Which of these steps are valid? Checking proposed lower bounds for the ³P energy of Sb⁴³⁺

In Sb⁴³⁺, N = 8 electrons move around a fixed nucleus of charge Z = 51. In atomic units their nonrelativistic Hamiltonian is H = Σ h_i + Σ 1/r_ij, with h = −½∇² − Z/r and the second sum over the 28 pairs. We bound E, the lowest energy with total spin S = 1, orbital angular momentum L = 1 and even parity, in the continuum and not just in a basis set. H conserves those and the z components of S and L, so we fix them all. States and levels of H always mean those of this sector. Working is shown rounded, but the final bounds have been verified in interval arithmetic from the exact integrals. Bounds on E are rounded outwards, and other bounds may be too. Some working uses unrounded values, so its last digits may not match, and a number printed as zero may only be small.

Shells and pairs
The levels of h are −Z²/2n², which is −1300.5 for the K shell (1s) and −325.125 for the L shell (2s and 2p). Call everything orthogonal to them external, or X. There h ≥ −Z²/18 = −144.5. The lowest occupation of the shells is K²L⁶, with a one-electron energy of −(7/4)Z² = −4551.75. Its only ³P term comes from the configuration 1s² 2s² 2p⁴. Call it Φ. Here are the hydrogenic pair states, with the mean number of pairs that Φ has in each.
pair | number | ⟨r₁₂⟩ | ⟨1/r₁₂⟩
1s² ¹S | 1 | 0.04289 | 31.88
1s2s ¹S | 1 | 0.1210 | 11.82
1s2s ³S | 3 | 0.1228 | 9.584
1s2p ¹P° | 2 | 0.1002 | 13.25
1s2p ³P° | 6 | 0.1055 | 11.51
2s² ¹S | 1 | 0.1660 | 7.670
2s2p ¹P° | 2 | 0.1319 | 9.762
2s2p ³P° | 6 | 0.1746 | 6.773
2p² ¹S | 1/3 | 0.1340 | 11.06
2p² ³P | 4 | 0.1415 | 8.367
2p² ¹D | 5/3 | 0.1385 | 9.443
The pairs 2s² ¹S and 2p² ¹S have the same symmetry. The element between them is 0.03701 for r₁₂.

The upper bound
Summed over the pairs, the repulsion is 31.88 + 11.82 + 3·9.584 + 2·13.25 + 6·11.51 + 7.670 + 2·9.762 + 6·6.773 + (1/3)·11.06 + 4·8.367 + (5/3)·9.443 = 288.8, so the hydrogenic state has the energy −4263.0. With Z − q in place of Z in its orbitals, it has −(7/4)(Z² − q²) + 5.662(Z − q). That is least at q = 1.62, and gives E ≤ −4267.5. Hydrogenic orbitals with the separate charges 50.6 for 1s, 49.1 for 2s and 47.8 for 2p, made orthogonal in order of n, give E ≤ −4270.1.

A valid lower bound to start from
Bazley's inequality says that 1/r₁₂ ≥ Π(Π r₁₂ Π)⁻¹Π for any projector Π on pair states. For each pair we may choose Π according to where the other electrons are, since that commutes with everything that acts on the pair. Take Π to project on the KK, KL or LL pair states, whichever makes the number of K electrons 2. The resulting Hamiltonian conserves the occupation of the shells. With two K electrons, each pair within the K and L shells keeps a repulsion of 1/⟨r₁₂⟩. The exception is 2s² ¹S with 2p² ¹S, whose 2 × 2 matrix has to be inverted. That gives them 6.421 and 7.955, with −1.774 between them. All other pairs keep nothing.

Φ keeps a repulsion of 23.31 + 8.265 + 3·8.145 + 2·9.984 + 6·9.477 + 6.421 + 2·7.582 + 6·5.726 + (1/3)·7.955 + 4·7.065 + (5/3)·7.220 = 231.7, which gives an energy of −4320.0. Each other occupation that occurs in the sector has a floor under its energy.
occupation | one-electron energy ≥ | lowest term | repulsion kept | floor
K²L⁵X | −4371.1 | 1s² 2s² 2p³ ⁴S° | 178.4 | −4192.7
K²L⁴X² | −4190.5 | 1s² 2s² 2p² with 1s² 2p⁴ ³P | 132.6 | −4057.9
Of the remaining occupations that symmetry doesn't rule out, K²L³X³ has the lowest floor, −3916.1.
So −4320.1 ≤ E ≤ −4270.1. Here, as exercises, are some proposals for other steps that a proof might take. We set them knowing the answers, and any of them may be wrong on purpose. An operator inequality has to hold in every state, so one test function can refute it, but only an argument can confirm it.

Proposal 1
Suppose that an outer electron feels the screening potential 7/(r + 0.015). Make its levels exactly solvable, with 7/(r + 0.015) ≥ 2.8/r − 0.015/r².
Check: Multiplied by r²(r + 0.015), this says that 4.20r² − 0.0270r + 0.000225 ≥ 0. That needs 0.0270 to be at most 2√(4.20·0.000225) = 0.0615. So the step is valid. The last term lowers (l + ½)² by 0.03, to 2.22 for l = 1. So the 2p level is at least −(51 − 2.8)²/2(0.5 + √2.22)², or −294.

Proposal 2
Sharpen Bazley's inequality for the KL and LL pairs of Φ, by letting a pair that leaves its shells attract with strength κ = 64. Those pairs now lose Δ = 48.5 of their repulsion, and the parts of ψ/r₁₂ that leave their shells have a total squared norm of σ² = 1147. The Schur complement cuts the loss to 1/(1/Δ + κ/σ²) = 13.1. Since −4192.7 − κ is still high enough, E ≥ −4284.7.
Check: The inequality for each pair is right. But a state pays κ once for every pair whose removal leaves the same shells as removing one of those pairs from K²L⁶. The lowest floor after paying is that of K²L⁵X, which has seven such pairs, and falls to −4192.7 − 7·64 = −4640.7. So the step is unproved, and that floor is all that it gives.

Proposal 3
For ψ = 1s2p ³P°, start from Bazley's inequality for a higher power, 1/r₁₂³ ≥ |ψ⟩⟨ψ|/⟨r₁₂³⟩, and take the cube root of both sides.
Check: The two sides don't commute, but powers between 0 and 1 preserve inequalities between positive operators all the same (Löwner and Heinz). So the step is valid. With ⟨r₁₂³⟩ = 0.00188 it keeps 8.11, against 1/⟨r₁₂⟩ = 9.48.

Proposal 4
Keep part of the repulsion in all the other pair states too. With ψ = 1s2s ¹S, V = 1/r₁₂ and Q = 1 − |ψ⟩⟨ψ|, use V ≥ 3.82|ψ⟩⟨ψ| + 0.5QVQ.
Check: Bazley's loss Δ = 11.82 − 1/0.1210 = 3.56 is a Schur complement: it is what the coupling QVψ costs when all of QVQ is there to resist it. With only 0.5 of QVQ left, the cost is Δ/0.5 = 7.12, and it is reached by f = [1 + c(r₁₂ − ⟨r₁₂⟩)]ψ with c = 1/(0.5⟨r₁₂⟩) = 16.5. So ψ can keep up to 4.707, and the step is valid.

Proposal 5
Use the screened 2p orbitals of charge 47.8, with projector p, in place of the hydrogenic ones. For l = 1, bound the one-electron operator by h ≥ −325.38p − 230(1 − p).
Check: In the screened orbital itself ⟨h⟩ = −323.85, so no harm shows there. But h couples it to other orbitals. Its squared overlap with the true 2p is [4·47.8·51/98.8²]⁵ = 0.99477. In the true orbital the left side is −325.12, and the right side is −325.38·0.99477 − 230·0.00523 = −324.88. So the step is false. To find a valid coefficient, note that h + 230 has one negative level with l = 1, and that the next level of h is −144.50. So the mean of its inverse in the screened orbital is at most G = −0.99477/95.12 + 0.00523/85.50 = −0.01040. Since that is negative, h + 230 ≥ p/G. Any coefficient of p up to −230 + 1/G = −326.19 is therefore valid.

Proposal 6
For the pair state ψ = 2s² ¹S, use 1/r₁₂ ≥ w|ψ⟩⟨ψ| with w = ⟨1/r₁₂⟩³/⟨1/r₁₂²⟩.
Check: Here w = 7.670³/99.09 = 4.55. The sharpest test is the function f = r₁₂ψ, for which the left side is ⟨f|1/r₁₂|f⟩ = ⟨r₁₂⟩ = 0.166 and the right side is w⟨r₁₂⟩² = 0.125. So the step is valid, and follows from Bazley's inequality, which keeps 1/0.1660 = 6.02.